Binary alloy on the fcc lattice, with V₁, V₂, V₃ and V₄

The infinite fcc lattice consists of the integer points (x, y, z) with x + y + z even, with metric R² = x² + y² + z². Each site has an occupation n = 0 or 1, and H = Σ V nᵢnⱼ, counting each pair once, with couplings labelled by symmetry class. A solute atom has n = 1, and a host atom n = 0.

class | R² | example | pairs per site
1 | 2 | (0,0,0) to (1,1,0) | 6
2 | 4 | (0,0,0) to (2,0,0) | 3
3 | 6 | (0,0,0) to (2,1,1) | 12
4 | 8 | (0,0,0) to (2,2,0) | 6

Bound the least energy per site E₀ at each concentration θ from 0 to 1/2, for (V₁, V₂, V₃, V₄) = (4, 3, −1, −2), (5, 1, 1, 1) and (4, 1, 1, 1).

With spatial averages θ = ⟨n⟩ and P = ⟨nᵢnⱼ⟩, the energy per site is E = 6V₁P₁ + 3V₂P₂ + 12V₃P₃ + 6V₄P₄. An inequality that holds in every state of a small cluster can be averaged over all the cluster's symmetry images. That makes it a linear constraint on these moments in any configuration, periodic or not. Below, a, b, c, … are the values on a cluster's sites, in order, and brackets give the classes of their pairs. Coexisting domains of two structures attain the chord between their points (θ, E). Kanamori's method proves a chord to be E₀ by writing E minus the chord as a sum of nonnegative terms.

For (4, 3, −1, −2), E = 24P₁ + 9P₂ − 12P₃ − 12P₄. A search of periodic cells suggests these structures, with moments (θ, P₁, P₂, P₃, P₄):
I: the pure host; (0, 0, 0, 0, 0); E = 0
II: solute atoms only at (0,0,0), with periods (2,2,0), (2,0,2), (0,2,2) (8-site cell, space group Fm-3m); (1/8, 0, 0, 0, 1/8); E = −3/2
III: solute atoms only at (0,0,0), with periods (1,0,1), (1,2,−1), (−1,2,1) (4-site cell, space group Cmmm); (1/4, 1/24, 0, 1/24, 1/4); E = −5/2
IV: solute atoms only at (0,0,0), (1,0,1), (1,1,2), with periods (2,2,0), (2,0,2), (0,2,2) (8-site cell, space group R-3m); (3/8, 1/8, 0, 1/8, 3/8); E = −3
V: solute atoms only where x + y − z ≡ 0 mod 4 (2-site cell, L1₁ order); (1/2, 1/4, 0, 1/4, 1/2); E = −3

On the right triangle a (0,0,0), b (2,2,0), c (1,0,1) [ac in class 1; bc in 3; ab in 4], the integer N = a−b+c has ⟨N⟩ = θ and ⟨N²⟩ = 3θ + 2P₁ − 2P₃ − 2P₄, so N(N−1) ≥ 0 gives L₁ = θ + P₁ − P₃ − P₄ ≥ 0.
Chord I–II is exact, as E + 12θ = 12L₁ + 12P₁ + 9P₂ ≥ 0.
On the tetrahedron a (1,−1,0), b (0,0,0), c (1,1,0), d (2,0,2) [ab, bc in 1; ac in 2; ad, cd in 3; bd in 4], N = a+b+c−d has ⟨N⟩ = 2θ and ⟨N²⟩ = 4θ + 4P₁ + 2P₂ − 4P₃ − 2P₄, so N(N−1) ≥ 0 gives L₂ = θ + 2P₁ + P₂ − 2P₃ − P₄ ≥ 0.
On a (1,0,−1), b (1,−1,0), c (0,0,0), d (2,0,0), e (1,1,0), f (0,−1,1), g (1,0,1), k (0,1,1), add these lines, whose means follow the arrows:
  −(a + b + c + d + e + f + g + k) → −8θ
  ab + ac + ad + ae + bc + bd + bf + bg + ce + cf + cg + ck + de + dg + eg + ek + fg + gk → 18P₁
  ag + be + cd + fk → 4P₂
  af + ak + bk + df + dk + ef → 6P₃
Over 2⁸ states the least sum is −1, so L₃ = 1 − 8θ + 18P₁ + 4P₂ + 6P₃ ≥ 0.
Chord II–III is exact, as E − (−8θ − 1/2) = 9L₁ + 3L₂ + (1/2)L₃ + 4P₂ ≥ 0.
On the sites of L₃, add:
  −2(a + b + c + d + e + f + g + k) → −16θ
  ab + ac + ad + ae + bc + bd + bf + bg + ce + cf + cg + ck + de + dg + eg + ek + fg + gk → 18P₁
  ag + be + cd + fk → 4P₂
  af + ak + bk + df + dk + ef → 6P₃
Over 2⁸ states the least sum is −3, so L₄ = 3 − 16θ + 18P₁ + 4P₂ + 6P₃ ≥ 0.
Chord III–IV is exact, as E − (−4θ − 3/2) = 9L₁ + 3L₂ + (1/2)L₄ + 4P₂ ≥ 0.
On the square a (1,−1,0), b (0,0,0), c (2,0,0), d (1,1,0) [ab, ac, bd, cd in 1; ad, bc in 2], N = a+b+c+d has ⟨N⟩ = 4θ and ⟨N²⟩ = 4θ + 8P₁ + 4P₂, so (N−1)(N−2) ≥ 0 gives L₅ = 1 − 4θ + 4P₁ + 2P₂ ≥ 0.
Chord IV–V is exact, as E + 3 = 12L₁ + 3L₅ + 3P₂ ≥ 0.

The formation energies E − 9θ are −21/8 (II), −19/4 (III), −51/8 (IV) and −15/2 (V). A linear program at fixed θ also bounds E₀, starting from the range that the one-site moment leaves each term alone (Fréchet's inequalities). The table gives its bound at the θ of II, III, IV and V as larger clusters are admitted, and the worst gap there, relative to the 21/4 by which V beats a random arrangement with the same θ, which has E = 9/4.

θ | 1/8 | 1/4 | 3/8 | 1/2 | gap
each term alone (Fréchet) | −3 | −6 | −9 | −12 | 171%
plus L on ≤ 3 sites | −3/2 | −3 | −9/2 | −6 | 57%
plus L on ≤ 4 sites | −3/2 | −3 | −3 | −3 | 9.5%
plus L on ≤ 8 sites | −3/2 | −5/2 | −3 | −3 | 0

For (5, 1, 1, 1), E = 30P₁ + 3P₂ + 12P₃ + 6P₄. The candidates are:
I: θ = 0, E = 0
VI: solute atoms only where 4x − y + 3z ≡ 0 mod 13 (13-site cell, space group R-3); (1/13, 0, 0, 0, 0); E = 0
VII: solute atoms only at (0,0,0), with periods (2,0,0), (1,3,0), (1,0,3) (9-site cell, space group I4/mmm); (1/9, 0, 1/27, 0, 0); E = 1/9
VIII: solute atoms only where 2x + z ≡ 0 mod 5 (5-site cell, D1ₐ order); (1/5, 0, 1/15, 1/15, 0); E = 1
IX: solute atoms only where 2x + z ≡ 0 mod 4 (4-site cell, D0₂₂ order); (1/4, 0, 1/6, 1/12, 1/12); E = 2
X: solute atoms only where x + 2z ≡ 0, 3 mod 7 (7-site cell, space group C2/m); (2/7, 1/42, 1/7, 5/42, 1/21); E = 20/7
XI: solute atoms only at (0,0,−2), (2,1,−1), (0,0,0), (2,0,0), (4,0,0), (−3,1,0), (−1,1,0), (1,2,1), (3,2,1), (0,0,2), (2,0,2), (3,1,2), (3,3,2), (0,1,3), (0,3,3), (2,0,4), (0,1,5), with periods (0,4,0), (5,2,−1), (1,2,5) (52-site cell, space group I4/m); (17/52, 2/39, 7/39, 19/156, 5/52); E = 107/26
XII: solute atoms only where 2x + z ≡ 0, 2 mod 5 (5-site cell, space group C2/m); (2/5, 1/10, 1/5, 1/5, 1/10); E = 33/5
XIII: solute atoms only where 2x + z ≡ 0, 1 mod 4 (4-site cell, chalcopyrite-like order); (1/2, 1/6, 1/3, 1/3, 1/6); E = 11

Chord I–VI is exact, as E = 30P₁ + 3P₂ + 12P₃ + 6P₄ ≥ 0.
On a (1,0,−1), b (0,1,−1), c (2,1,−1), d (1,2,−1), e (0,0,0), f (2,0,0), g (1,1,0), k (0,2,0), l (2,2,0), m (1,0,1), o (0,1,1), p (2,1,1), r (1,2,1), add:
  −(a + b + c + d + e + f + g + k + l + m + o + p + r) → −13θ
  ab + ac + ae + af + ag + bd + be + bg + bk + cd + cf + cg + cl + dg + dk + dl + eg + em + eo + fg + fm + fp + gk + gl + gm + go + gp + gr + ko + kr + lp + lr + mo + mp + or + pr → 36P₁
  ad + am + bc + bo + cp + dr + ef + ek + fl + kl + mr + op → 12P₂
  ak + al + ao + ap + bf + bl + bm + br + ce + ck + cm + cr + de + df + do + dp + ep + er + fo + fr + km + kp + lm + lo → 24P₃
  ar + bp + co + dm + el + fk → 6P₄
Over 2¹³ states the least sum is −1, so L₆ = 1 − 13θ + 36P₁ + 12P₂ + 24P₃ + 6P₄ ≥ 0.
Chord VI–VII is exact, as E − ((13/4)θ − 1/4) = (1/4)L₆ + 21P₁ + 6P₃ + (9/2)P₄ ≥ 0.
On a (0,0,0), b (1,1,0), c (2,2,0), d (1,0,1), e (0,1,1), f (2,1,1), g (1,2,1), k (2,0,2), l (1,1,2), m (0,2,2), add:
  −(a + b + c + d + e + f + g + k + l + m) → −10θ
  ab + ad + ae + bc + bd + be + bf + bg + cf + cg + de + df + dk + dl + eg + el + em + fg + fk + fl + gl + gm + kl + lm → 24P₁
  bl + dg + ef → 3P₂
  af + ag + al + bk + bm + cd + ce + cl + dm + ek + fm + gk → 12P₃
  ac + ak + am + ck + cm + km → 6P₄
Over 2¹⁰ states the least sum is −1, so L₇ = 1 − 10θ + 24P₁ + 3P₂ + 12P₃ + 6P₄ ≥ 0.
Chord VII–VIII is exact, as E − (10θ − 1) = L₇ + 6P₁ ≥ 0.
On the sites of L₇, add:
  −2(a + b + c + d + e + f + g + k + l + m) → −20θ
  ab + ad + ae + bc + bd + be + bf + bg + cf + cg + de + df + dk + dl + eg + el + em + fg + fk + fl + gl + gm + kl + lm → 24P₁
  bl + dg + ef → 3P₂
  af + ag + al + bk + bm + cd + ce + cl + dm + ek + fm + gk → 12P₃
  ac + ak + am + ck + cm + km → 6P₄
Over 2¹⁰ states the least sum is −3, so L₈ = 3 − 20θ + 24P₁ + 3P₂ + 12P₃ + 6P₄ ≥ 0.
Chord VIII–IX is exact, as E − (20θ − 3) = L₈ + 6P₁ ≥ 0.
On the regular tetrahedron a (0,0,0), b (1,1,0), c (1,0,1), d (0,1,1) [all pairs in class 1], N = a+b+c+d has ⟨N⟩ = 4θ and ⟨N²⟩ = 4θ + 12P₁, so (N−1)(N−2) ≥ 0 gives L₉ = 1 − 4θ + 6P₁ ≥ 0.
Chord IX–X is exact, as E − (24θ − 4) = L₈ + L₉ ≥ 0.
On the tetrahedron a (0,0,0), b (2,0,0), c (0,2,0), d (0,0,2) [ab, ac, ad in 2; bc, bd, cd in 4], N = b+c+d−a has ⟨N⟩ = 2θ and ⟨N²⟩ = 4θ − 6P₂ + 6P₄, so N(N−1) ≥ 0 gives L₁₀ = θ − 3P₂ + 3P₄ ≥ 0.
On the sites of L₇, add:
  −3(a + b + c + d + e + f + g + k + l + m) → −30θ
  ab + ad + ae + bc + bd + be + bf + bg + cf + cg + de + df + dk + dl + eg + el + em + fg + fk + fl + gl + gm + kl + lm → 24P₁
  bl + dg + ef → 3P₂
  af + ag + al + bk + bm + cd + ce + cl + dm + ek + fm + gk → 12P₃
  ac + ak + am + ck + cm + km → 6P₄
Over 2¹⁰ states the least sum is −6, so L₁₁ = 2 − 10θ + 8P₁ + P₂ + 4P₃ + 2P₄ ≥ 0.
On the sites of L₆, add:
  −4(a + b + c + d + e + f + k + l + m + o + p + r) − 9g → −57θ
  3(ag + bg + cg + dg + eg + fg + gk + gl + gm + go + gp + gr) + ab + ac + ae + af + bd + be + bk + cd + cf + cl + dk + dl + em + eo + fm + fp + ko + kr + lp + lr + mo + mp + or + pr → 60P₁
  ad + am + bc + bo + cp + dr + ef + ek + fl + kl + mr + op → 12P₂
  ak + al + ao + ap + bf + bl + bm + br + ce + ck + cm + cr + de + df + do + dp + ep + er + fo + fr + km + kp + lm + lo → 24P₃
  ar + bp + co + dm + el + fk → 6P₄
Over 2¹³ states the least sum is −10, so L₁₂ = 10 − 57θ + 60P₁ + 12P₂ + 24P₃ + 6P₄ ≥ 0.
Chord X–XI is not proved: E − ((458/15)θ − 89/15) = (7/15)L₉ + (8/15)L₁₀ + (7/5)L₁₁ + (4/15)L₁₂ ≥ 0 falls 1/15 short.
Chord XI–XII is exact, as E − (34θ − 7) = L₉ + 3L₁₁ ≥ 0.
On the sites of L₇, add:
  −4(a + b + c + d + e + f + g + k + l + m) → −40θ
  ab + ad + ae + bc + bd + be + bf + bg + cf + cg + de + df + dk + dl + eg + el + em + fg + fk + fl + gl + gm + kl + lm → 24P₁
  bl + dg + ef → 3P₂
  af + ag + al + bk + bm + cd + ce + cl + dm + ek + fm + gk → 12P₃
  ac + ak + am + ck + cm + km → 6P₄
Over 2¹⁰ states the least sum is −10, so L₁₃ = 10 − 40θ + 24P₁ + 3P₂ + 12P₃ + 6P₄ ≥ 0.
Chord XII–XIII is exact, as E − (44θ − 11) = L₉ + L₁₃ ≥ 0.
The formation energies E − 51θ are −51/13 (VI), −50/9 (VII), −46/5 (VIII), −43/4 (IX), −82/7 (X), −653/52 (XI), −69/5 (XII) and −29/2 (XIII). At θ = 1/2 the linear program's bound, with Fréchet's inequalities always kept, drops from 11 to 32/3 without L₉ and 10 without L₁₃. No other single L matters there.

For (4, 1, 1, 1), E = 24P₁ + 3P₂ + 12P₃ + 6P₄. The candidates are:
I: θ = 0, E = 0
VI: θ = 1/13, E = 0
VII: θ = 1/9, E = 1/9
VIII: θ = 1/5, E = 1
X: θ = 2/7, E = 19/7
XIV: solute atoms only where 3x + 2z ≡ 0, 2, 6, 9 mod 13 (13-site cell, space group I4/m); (4/13, 2/39, 8/39, 2/39, 5/39); E = 42/13
XII: θ = 2/5, E = 6
XIII: θ = 1/2, E = 10

Chord I–VI is exact, as E = 24P₁ + 3P₂ + 12P₃ + 6P₄ ≥ 0.
Chord VI–VII is exact, as E − ((13/4)θ − 1/4) = (1/4)L₆ + 15P₁ + 6P₃ + (9/2)P₄ ≥ 0.
Chord VII–VIII is exact, as E − (10θ − 1) = L₇ ≥ 0.
Chord VIII–X is exact, as E − (20θ − 3) = L₈ ≥ 0.
Chord X–XIV is not proved: E − ((47/2)θ − 81/20) = (13/20)L₈ + (21/20)L₁₁ ≥ 0 falls 1/20 short.
Chord XIV–XII is exact, as E − (30θ − 6) = 3L₁₁ ≥ 0.
Chord XII–XIII is exact, as E − (40θ − 10) = L₁₃ ≥ 0.
The formation energies E − 45θ are −45/13 (VI), −44/9 (VII), −8 (VIII), −71/7 (X), −138/13 (XIV), −12 (XII) and −25/2 (XIII). At θ = 1/2 the linear program's bound drops from 10 to 9 without L₁₃. No other single L matters there.

The searches whose results were kept took 3 s.